Contact wells on a network of wires

(a) A network has the vertices A, B, C, D, E, wires of lengths AB = 1, AC = 1, BD = 1, AE = 1 and AD = 1, and two infinite leads at C, two infinite leads at D and two infinite leads at E. A continuous ψ on it has the energy ∫ψ′² − Σgᵢψ(i)², with g = (2, 1, 2, 2, 3/2) at the vertices. Enclose the lowest energy E₀.
(b) As in (a), with g = (2, 1, 2, 2, 3).

Bounds are rounded outwards (lower ones down, upper ones up). Gaps and percentages come from the rounded numbers as printed.

(a) At fixed values v on the wells, the least ∫(ψ′² + κ²ψ²) is κv·Mv. A stretch of length L adds coth κL to M's diagonal at both ends and −1/sinh κL between them, and a half-line adds 1. So E₀ ≥ −κ² exactly when κM − diag g ≥ 0, and as no off-diagonal entry is positive it is enough that κ(Mv)ᵢ ≥ gᵢvᵢ for one positive v. Rational e^κ makes M rational.

κ = ln 3 gives (coth, 1/sinh) = (5/4, 3/4) for L = 1. With v = (1, 1, 1, 1, 1),
  2 ln 3 ≥ 2, as (Mv)₁ = 5 − 3/4 − 3/4 − 3/4 − 3/4 = 2
  ln 3 ≥ 1, as (Mv)₂ = −3/4 + 5/2 − 3/4 = 1
  (5/2) ln 3 ≥ 2, as (Mv)₃ = −3/4 + 13/4 = 5/2
  3 ln 3 ≥ 2, as (Mv)₄ = −3/4 − 3/4 + 9/2 = 3
  (5/2) ln 3 ≥ 3/2, as (Mv)₅ = −3/4 + 13/4 = 5/2
so E₀ ≥ −ln²3 > −1.207.

κ = ln(5/2) gives (coth, 1/sinh) = (29/21, 20/21) for L = 1. With v = (4, 4, 4, 3, 3),
  (184/21) ln(5/2) ≥ 8, as (Mv)₁ = 464/21 − 80/21 − 80/21 − 20/7 − 20/7 = 184/21
  (92/21) ln(5/2) ≥ 4, as (Mv)₂ = −80/21 + 232/21 − 20/7 = 92/21
  (68/7) ln(5/2) ≥ 8, as (Mv)₃ = −80/21 + 284/21 = 68/7
  (20/3) ln(5/2) ≥ 6, as (Mv)₄ = −80/21 − 80/21 + 100/7 = 20/3
  (19/3) ln(5/2) ≥ 9/2, as (Mv)₅ = −80/21 + 71/7 = 19/3
so E₀ ≥ −ln²(5/2) > −0.840.

κ = ln(7/3) gives (coth, 1/sinh) = (29/20, 21/20) for L = 1. Then v = (1, 1, 1, 1, 1) has Mv = (8/5, 4/5, 12/5, 14/5, 12/5), and κv·Mv = (8/5 + 4/5 + 12/5 + 14/5 + 12/5) ln(7/3) < 2 + 1 + 2 + 2 + 3/2 = Σgv². So E₀ ≤ −ln²(7/3) < −0.717.

So −0.840 ≤ E₀ ≤ −0.717, a gap of 16% of |E₀|. Numerically (uncertified) E₀ ≈ −0.7685. On the same scale the lower bounds −1.207 and −0.840 miss it by 57% and 9.3%, and the upper by 6.7%.

(b) κ = ln(7/2) gives (coth, 1/sinh) = (53/45, 28/45) for L = 1. With v = (1, 1, 1, 1, 1),
  (20/9) ln(7/2) ≥ 2, as (Mv)₁ = 212/45 − 28/45 − 28/45 − 28/45 − 28/45 = 20/9
  (10/9) ln(7/2) ≥ 1, as (Mv)₂ = −28/45 + 106/45 − 28/45 = 10/9
  (23/9) ln(7/2) ≥ 2, as (Mv)₃ = −28/45 + 143/45 = 23/9
  (28/9) ln(7/2) ≥ 2, as (Mv)₄ = −28/45 − 28/45 + 196/45 = 28/9
  (23/9) ln(7/2) ≥ 3, as (Mv)₅ = −28/45 + 143/45 = 23/9
so E₀ ≥ −ln²(7/2) > −1.570.

κ = ln 3 gives (coth, 1/sinh) = (5/4, 3/4) for L = 1. With v = (5, 4, 3, 3, 9),
  (43/4) ln 3 ≥ 10, as (Mv)₁ = 25 − 3 − 9/4 − 9/4 − 27/4 = 43/4
  4 ln 3 ≥ 4, as (Mv)₂ = −15/4 + 10 − 9/4 = 4
  6 ln 3 ≥ 6, as (Mv)₃ = −15/4 + 39/4 = 6
  (27/4) ln 3 ≥ 6, as (Mv)₄ = −15/4 − 3 + 27/2 = 27/4
  (51/2) ln 3 ≥ 27, as (Mv)₅ = −15/4 + 117/4 = 51/2
so E₀ ≥ −ln²3 > −1.207.

κ = ln(11/4) gives (coth, 1/sinh) = (137/105, 88/105) for L = 1. Then v = (2, 2, 1, 1, 3) has Mv = (32/7, 284/105, 57/35, 44/35, 173/21), and κv·Mv = (64/7 + 568/105 + 57/35 + 44/35 + 173/7) ln(11/4) < 8 + 4 + 2 + 2 + 27 = Σgv². So E₀ ≤ −ln²(11/4) < −1.023.

So −1.207 ≤ E₀ ≤ −1.023, a gap of 17% of |E₀|. Numerically (uncertified) E₀ ≈ −1.0756. On the same scale the lower bounds −1.570 and −1.207 miss it by 46% and 12%, and the upper by 4.9%.